Two protons and three neutrons in the 0f7/2 shell with a quadrupole force: bounds on the lowest I = 19/2, T = 1/2 level

Two protons and three neutrons occupy one j = 7/2 orbit, a finite basis of 16 states. In MeV,
H = −n₀ − 0.81 n₁ − 0.47 n₂ − 0.05 n₃ + 0.33 n₄ + 0.52 n₅ + 0.33 n₆ − 0.47 n₇,
where n_J counts the pairs of angular momentum J = 0, …, 7 (isospin 1 for even J, 0 for odd). The pair energies are those of a pure quadrupole–quadrupole attraction, rounded. Bound E, the lowest of the five levels with total spin I = 19/2 and isospin T = 1/2.

Bounds are rounded outwards (lower ones down, upper ones up), and the certificate's collected terms down. Gaps and percentages come from the printed numbers.

⟨H⟩ depends only on the mean n_J ≥ 0, so minimizing it under any conditions that every state obeys bounds E from below. There are 5·4/2 = 10 pairs, so E ≥ 10·(−1) = −10. Written as a sum over pairs, T² fixes Y = n₀ + n₂ + n₄ + n₆ at T(T + 1)/2 + 3·5·3/8 = 6. Likewise I² fixes X = 2 n₁ + 6 n₂ + 12 n₃ + 20 n₄ + 30 n₅ + 42 n₆ + 56 n₇ at I(I + 1) + 5·3·j(j + 1) = 399/4 + 945/4 = 336. These sum rules give −4.334, at n₀ = 10/3, n₆ = 8/3 and n₇ = 4.

The square of the rank-k multipole operator (k = 2, …, 7) can't be negative. Recoupled into pairs, it is G_k = 5 + 2 Σ R_k(J) n_J ≥ 0, with R_k(J) = −8(−1)^J{7/2 7/2 J; 7/2 7/2 k} (a 6j symbol). The isovector one (k ≥ 1) is G′_k = 15 + 2 (Σ_(J even) − 3 Σ_(J odd)) R_k(J) n_J ≥ 0. The SO(5) quasi-spin Casimir gives n₀ = [(5 − v)(17 − v)/4 + t(t + 1) − 3/4]/8 at seniority v and reduced isospin t. State counting allows (v, t) = (3, 1/2) and (5, 1/2), with n₀ = 7/8 and 0, so n₀ ≤ 7/8.

Of these 14 inequalities the minimum violates five. Each step imposes the violated one that raises the bound most. Only the closest runners-up are named, and bounds come from the unrounded minima.
1. Imposing n₀ ≤ 7/8 gives E ≥ −3.359, at n₀ = 7/8, n₂ ≈ 2.87, n₆ ≈ 2.26 and n₇ = 4. In its place, G′₁ (which was −8.6) would give −3.479, G₇ (which was −1.7) would give −3.776 and G₃ (which was −2.7) would give −3.811.
2. G′₁ = 15 − (126 n₀ − 354 n₁ + 102 n₂ − 234 n₃ + 46 n₄ − 18 n₅ − 42 n₆ + 294 n₇)/63 is −8.56 there. Imposing G′₁ ≥ 0 gives E ≥ −2.822, at n₀ = 7/8, n₁ ≈ 0.624, n₂ ≈ 1.93, n₆ ≈ 3.19 and n₇ ≈ 3.38.
Now all 14 hold. For a certificate, subtract the conditions with rounded multipliers, collect terms, and give all 10 pairs the lowest coefficient:
H ≥ H − 0.3967 (7/8 − n₀) − 0.06271 G′₁ − 0.7209 (Y − 6) − 0.01824 (X − 336)
≥ 9.16627 − 1.19878 n₀ − 1.19886 n₁ − 1.19881 n₂ − 0.50181 n₃ − 0.70992 n₄ − 0.04512 n₅ − 1.19879 n₆ − 1.19880 n₇
≥ 9.16627 − 10·1.19886 ≥ −2.823. The unrounded certificate, which isn't printed, proves the stronger −2.822.
Leaving out one group at a time, the linear program falls to −3.359 without the G′_k and to −2.906 without seniority, and can spare the even-rank G_k or the odd-rank G_k.

Trial states in this sector bound E from above. The best I = 19/2, T = 1/2 vector in 16 determinants (6 ms), with n_J ≈ 0.72, 0.28, 0.82, 0.42, 1.35, 0.66, 3.11, 2.64, gives E ≤ −0.769. (A state of greatest G₂ does as well, to three decimals.) The best vector's excess of 2.054 MeV over −2.823 comes from the certificate's terms (multiplier times value in the unrounded state), led by 1.15374·0.665 for n₅ (37%), 0.48894·1.35 for n₄ (32%), 0.69705·0.420 for n₃ (14%), 0.06271·4.31 for G′₁ (13%) and 0.3967·0.159 for (7/8 − n₀) (3%). The other 1% is rounding.

For O of the form a†a†a† (T1) or a†a†a (T2), the three-body terms of O†O + OO† ≥ 0 cancel, which leaves 37 matrix conditions on the n_J, of size ≤ 8. Step 2 violates eight, above all T2 at rank 1/2 and isospin 1/2. That one implies −93 n₀ − 65 n₁ + 11 n₂ + 115 n₃ + 141 n₄ + 15 n₅ − 65 n₆ + 58 n₇ ≥ 0, where step 2 has −112, and this cut alone gives −2.478. With all 37, a minimum (uncertified) has n_J ≈ 0.69, 0.44, 1.48, 0.35, 0.57, 0.23, 3.26, 2.98.
conditions | E ≥ | gap | time
sum rules | −4.334 | 310% | <1 ms
linear program | −2.822 | 179% | 1 ms
+ T1 | −2.822 | 179% | 20 ms
+ T2 | −1.777 | 88% | 60 ms
Gaps to the upper bound are shares of the 1.150 MeV of binding below 0.381, the mean energy of all T = 1/2 states. So −1.777 ≤ E ≤ −0.769 MeV, with the lower bound from the T2 row, whose own certificate isn't printed.

Nearby spins have these numbers of levels, two lower bounds and upper bound.
I | levels | linear program | + T1, T2 | E ≤
11/2 | 10 | −4.138 | −3.391 | −2.312
13/2 | 9 | −3.752 | −3.068 | −1.223
15/2 | 8 | −3.628 | −2.696 | −1.388
17/2 | 6 | −3.169 | −2.262 | −1.363
19/2 | 5 | −2.822 | −1.777 | −0.769
21/2 | 3 | −2.092 | −1.160 | 0.126
23/2 | 2 | −1.673 | −0.598 | 0.231
25/2 | 1 | −1.216 | 0.017 | 1.262
A further trial vector, of unrestricted spin, puts the lowest T = 1/2 level at or below −3.409. Run on all 14 possible spins, listed or not, the linear program leaves I ≤ 15/2 for it, the least bound among the rest being −3.169 at I = 17/2. Adding T1 and T2 leaves I ≤ 9/2, the least bound among the rest being −3.391 at I = 11/2.